A ring of 25 squares around 2/5 of a flux quantum

A B C D · ·
E ○ F G H I
J ○ ○ K L M
N O P Q R S
T U V W X Y

A flux f = 2/5 threads the hole ○, and the lettered unit squares are field-free, with Neumann walls. Bound the lowest eigenvalue λ₁ of the continuum magnetic Laplacian.

Bounds, including those on the difference between two levels, are rounded outwards (lower ones down, upper ones up). Gaps and that difference come from the printed bounds.

For an upper bound, let ψ have constant modulus, and let its phase change only across the strips from the hole to the outside: B, E and J of length 1; CF, OU and PV of length 2; KLM of length 3; FGHI of length 4. They cross at right angles in F, and add like resistors, to Σ1/length = 61/12, so λ₁ ≤ (4π/5)²/(25×61/12) ≤ 0.0498.

From below, split ψ into its means on the squares and a remainder, which costs at least π². That gives 1/λ₁ ≤ 1/a + 1/π², where a is the lowest level of the squares' graph Laplacian, with the phase 4π/5 on NO and TU. Less 0.0229, that matrix has these Gaussian pivots:

square | neighbours | diagonal | pivot
A | B E | 1.9771 | 1.977
B | A C | 1.9771 | 1.471
C | B D F | 2.9771 | 2.297
D | C G | 1.9771 | 1.542
E | A J | 1.9771 | 1.231
F | C G | 1.9771 | 1.389
G | D F H K | 3.9771 | 2.109
H | G I L | 2.9771 | 2.503
I | H M | 1.9771 | 1.578
J | E N | 1.9771 | 1.118
K | G L Q | 2.9771 | 2.375
L | H K M R | 3.9771 | 2.823
M | I L S | 2.9771 | 1.720
N | J O T | 2.9771 | 2.069
O | N P U | 2.9771 | 2.494
P | O Q V | 2.9771 | 2.576
Q | K P R W | 3.9771 | 3.026
R | L Q S X | 3.9771 | 2.964
S | M R Y | 2.9771 | 1.774
T | N U | 1.9771 | 1.383
U | O T V | 2.9771 | 1.420
V | P U W | 2.9771 | 1.430
W | Q V X | 2.9771 | 1.516
X | R W Y | 2.9771 | 1.439
Y | S X | 1.9771 | 0.00094

All 25 are positive, so a > 0.0229 and λ₁ ≥ 0.0228. On Crouzeix–Raviart triangles of diameter h:

h | edges | Liu's bound | linear Ritz | gap/Ritz | time
1 | 165 | 0.0249 | 0.0298 | 16% | 10 ms
1/2 | 630 | 0.0261 | 0.0281 | 7.1% | 30 ms
1/4 | 2460 | 0.02662 | 0.02740 | 2.8% | 50 ms
1/8 | 9720 | 0.02684 | 0.02716 | 1.2% | 0.3 s

Given Liu's bound on a higher level, Lehmann–Goerisch with quartic elements encloses two.

f | graph bound | given | λ₁ | λ₂ | strips' bound
1/12 | 0.00121 | λ₃ ≥ 0.277 | 0.001437 to 0.001438 | 0.2021 to 0.2022 | π²/4575 ≤ 0.00216
1/6 | 0.00480 | λ₃ ≥ 0.306 | 0.005654 to 0.005655 | 0.1759 to 0.1760 | 4π²/4575 ≤ 0.00863
1/4 | 0.0103 | λ₃ ≥ 0.337 | 0.01230 to 0.01231 | 0.1504 to 0.1505 | 3π²/1525 ≤ 0.0195
1/3 | 0.0173 | λ₃ ≥ 0.366 | 0.02053 to 0.02054 | 0.1282 to 0.1283 | 16π²/4575 ≤ 0.0346
2/5 | 0.0228 | λ₃ ≥ 0.384 | 0.02699 to 0.02700 | 0.1145 to 0.1146 | 192π²/38125 ≤ 0.0498
5/12 | 0.0240 | λ₃ ≥ 0.388 | 0.02836 to 0.02837 | 0.1119 to 0.1120 | π²/183 ≤ 0.0540
1/2 | 0.0270 | λ₃ ≥ 0.396 | 0.03190 to 0.03192 | 0.1055 to 0.1056 | 12π²/1525 ≤ 0.0777

At f = 1/2 they avoid crossing by 0.0735 to 0.0737, and the lower quartic state has these probabilities, in percent and uncertified:

0.2 1.0 2.6 3.7   ·   ·
0.1   ○ 3.4 4.3 5.3 5.8
0.9   ○   ○ 5.0 5.6 5.9
2.3 3.4 4.5 5.3 5.8 6.1
3.1 3.7 4.6 5.3 5.9 6.2